A spin-1 Coulomb problem with Rashba coupling, in a Zeeman field

In effective atomic units, H = ½p² + 1.5(S_xp_y − S_yp_x) − 0.1S_z − 1/r, with spin-1 matrices S. Enclose E, the lowest level with J_z = L_z + S_z = 0, in the 2D continuum.

Bounds, including intermediate ones, are rounded outwards (lower ones down, upper ones up), and each ε up to which W ≥ 0 is proved is rounded down. Gaps and percentages come from the printed numbers.

Without the attraction, H₀ has the lowest band ½p² − √((1.5p_y)² + (1.5p_x)² + 0.1²). At its minimum the spin makes an angle with the field whose cosine is 2/45, and the energy is E₀ = −1.5²/2 − 0.1²/4.5 ≈ −1.12722.

Absorbing the coupling into a matrix gauge field costs at most (2.25 + 2.25)/2, so the diamagnetic inequality gives E ≥ −2 − 2.25 − 0.1 = −4.35. Giving 0.285p² to the attraction puts its lowest level in this sector, n = 1/2, at −2/0.57. Then the band of H₀ − 0.285p² starts at −1.5²/0.86 − 0.43·0.1²/4.5 ≥ −2.618. Together, E ≥ −6.127. From above, the trial function e^(−λr) with n, m, spin = 1/2, 0, 0 has ⟨H⟩ = 0.5λ² − 2λ, and λ = 2 gives E ≤ −2.

To prove E ≥ ε, show that H − ε has no negative eigenvalue. For a share t of the kinetic energy, write H − ε = [t(p² + λ²)/2 − 1/r] + W. The bracket is diagonal in the Sturmians, which are Coulomb functions with the common exponent λ and ⟨1/r⟩ = 1. Its entries are tλn − 1, with n = radial nodes + |m| + ½, so only the first few are negative. If W ≥ 0, then W ≥ WP(PWP)⁻¹PW for any projector P (Aronszajn), and with P on a few Sturmians that leaves a finite matrix. For one function φ, with w = ⟨s, Wφ⟩ on each Sturmian s, the determinant changes sign, so that one negative eigenvalue is lifted, if ⟨φ, Wφ⟩ + Σw²/(tλn − 1) < 0. Sturmians left out of a table have w = 0.

Take t = 0.46, λ = 3 and ε = −4.16. Then the band of H₀ − 0.23p² starts at −1.5²/1.08 − 0.54·0.1²/4.5 ≥ −2.08454. That is at least ε + tλ²/2 = −2.09, so W ≥ 0. For the single Sturmian φ with n, m, spin = 1/2, 0, 0, which S_z annihilates,
  Wφ = [0.81/r − 0.34 + 1.5(S_xp_y − S_yp_x)]φ.
The table has each operator's element between s and φ at λ = 1. By scaling, w is their sum with the weights −0.34/3 ≈ −0.11333 and 1.5, plus 0.81 for s = φ.
s (n, m, spin) | overlap | S_xp_y − S_yp_x | w | tλn − 1 | w²/(tλn − 1)
1/2, 0, 0 | 1/2 | 0 | 0.7533 | −0.31 | −1.831
3/2, 0, 0 | −1/2 | 0 | 0.05667 | 1.07 | 0.0030
3/2, 1, −1 | 0 | 1/2 | 0.7500 | 1.07 | 0.5257
3/2, −1, +1 | 0 | −1/2 | −0.7500 | 1.07 | 0.5257
The last column and ⟨φ, Wφ⟩ = 0.7533 add up to −0.023 < 0. That lifts the bracket's only negative entry, so E ≥ −4.16.

A mixture φ = Σ c·s does better, at t = 0.42, λ = 3 and ε = −3.9. Then the band of H₀ − 0.21p² starts at −1.5²/1.16 − 0.58·0.1²/4.5 ≥ −1.94095. That covers ε + tλ²/2 = −2.01. With ⟨X⟩ for ⟨s, Xφ⟩ at λ = 3,
  w = ⟨s, Wφ⟩ = 1.74·n·c − 0.6⟨1⟩ + 1.5⟨S_xp_y − S_yp_x⟩ − 0.1⟨S_z⟩.
s (n, m, spin) | c | ⟨1⟩ | ⟨S_xp_y − S_yp_x⟩ | ⟨S_z⟩ | w | tλn − 1 | w²/(tλn − 1)
1/2, 0, 0 | 5 | 0.83333 | −1.0000 | 0 | 2.3500 | −0.37 | −14.926
3/2, 0, 0 | 0 | −0.83333 | 0 | 0 | 0.50000 | 0.89 | 0.28090
3/2, 1, −1 | −1 | −0.50000 | 2.5000 | 0.50000 | 1.3900 | 0.89 | 2.1709
3/2, −1, +1 | 1 | 0.50000 | −2.5000 | 0.50000 | −1.4900 | 0.89 | 2.4945
5/2, 0, 0 | 0 | 0 | 1.0000 | 0 | 1.5000 | 2.15 | 1.0465
5/2, 1, −1 | 0 | 0.28868 | 0 | −0.28868 | −0.14434 | 2.15 | 0.00969
5/2, −1, +1 | 0 | −0.28868 | 0 | −0.28868 | 0.20208 | 2.15 | 0.0190
Here Σ cw = 8.870 and the last column sums to −8.905. Their total is negative, so E ≥ −3.9.

Now P takes all Sturmians with n ≤ N. The upper bound is Rayleigh–Ritz's in the same shells, with its own λ, and both are checked in interval arithmetic.
N | functions | λ | t | lower | upper | gap/binding | seconds, given λ
1/2 | 1 | 2.9 | 0.474 | −4.15 | −2.0 | 0.80 | 0.01
3/2 | 4 | 2.8 | 0.458 | −3.875 | −3.72 | 0.057 | 0.01
5/2 | 7 | 2.8 | 0.45 | −3.8364 | −3.815 | 0.0079 | 0.009
9/2 | 13 | 2.8 | 0.45 | −3.831106 | −3.83087 | 8.7e-5 | 0.009
13/2 | 19 | 2.8 | 0.45 | −3.8310496 | −3.8310473 | 8.5e-7 | 0.009
With E₀ = −2029/1800, the binding energy obeys 2.7038250 ≤ E₀ − E ≤ 2.7038274, and relative gaps use its lower end. The earlier lower bounds fall short of the best upper one by 19% (diamagnetic inequality), 85% (shared kinetic energy), 12% (one-function projection) and 2.6% (mixture).

Perturbation theory from −2 adds −2.25 (|m| = 1) at second order. Its total, −4.250, is below the best lower bound by 15% of the binding energy.

At N = 9/2 and λ = 2.8, a small t leaves more Sturmians with tλn < 1, and a large t makes W ≥ 0 fail sooner:
t | 1/(tλ) | W ≥ 0 is proved up to ε = | lower
0.05 | 7.14 | −1.383 | none found
0.1 | 3.57 | −1.644 | −3.8343
0.2 | 1.79 | −2.193 | −3.83171
0.45 | 0.794 | −3.811 | −3.831106
0.72 | 0.496 | −6.841 | −6.85

The best Ritz function's moments (uncertified), with the first trial's in brackets, are ⟨1/r⟩ ≈ 4.41 (4.00), ⟨r⟩ ≈ 0.435 (0.500), ⟨S_xp_y − S_yp_x⟩ ≈ −2.16 (0) and ⟨S_z⟩ ≈ 0.0109 (0). The weights of abs(m) = 0 and 1 are 0.7212 and 0.2788.

Other levels, bounded the same way:
sector | level | lower | upper | level − E ≥ | ≤
J_z = 1 | 1 | −3.3128 | −3.3127 | 0.5182 | 0.5184
J_z = 2 | 1 | −1.7634 | −1.7633 | 2.0676 | 2.0678
J_z = −1 | 1 | −3.1894 | −3.1893 | 0.6416 | 0.6418

Varying a factor on the coupling:
factor | E₀ | binding at least | at most
0.3 | −0.1259 | 2.0700 | 2.0701
0.7 | −0.5558 | 2.4097 | 2.4098
1 | −2029/1800 | 2.7038 | 2.7039
1.4 | −2.206 | 3.1048 | 3.1049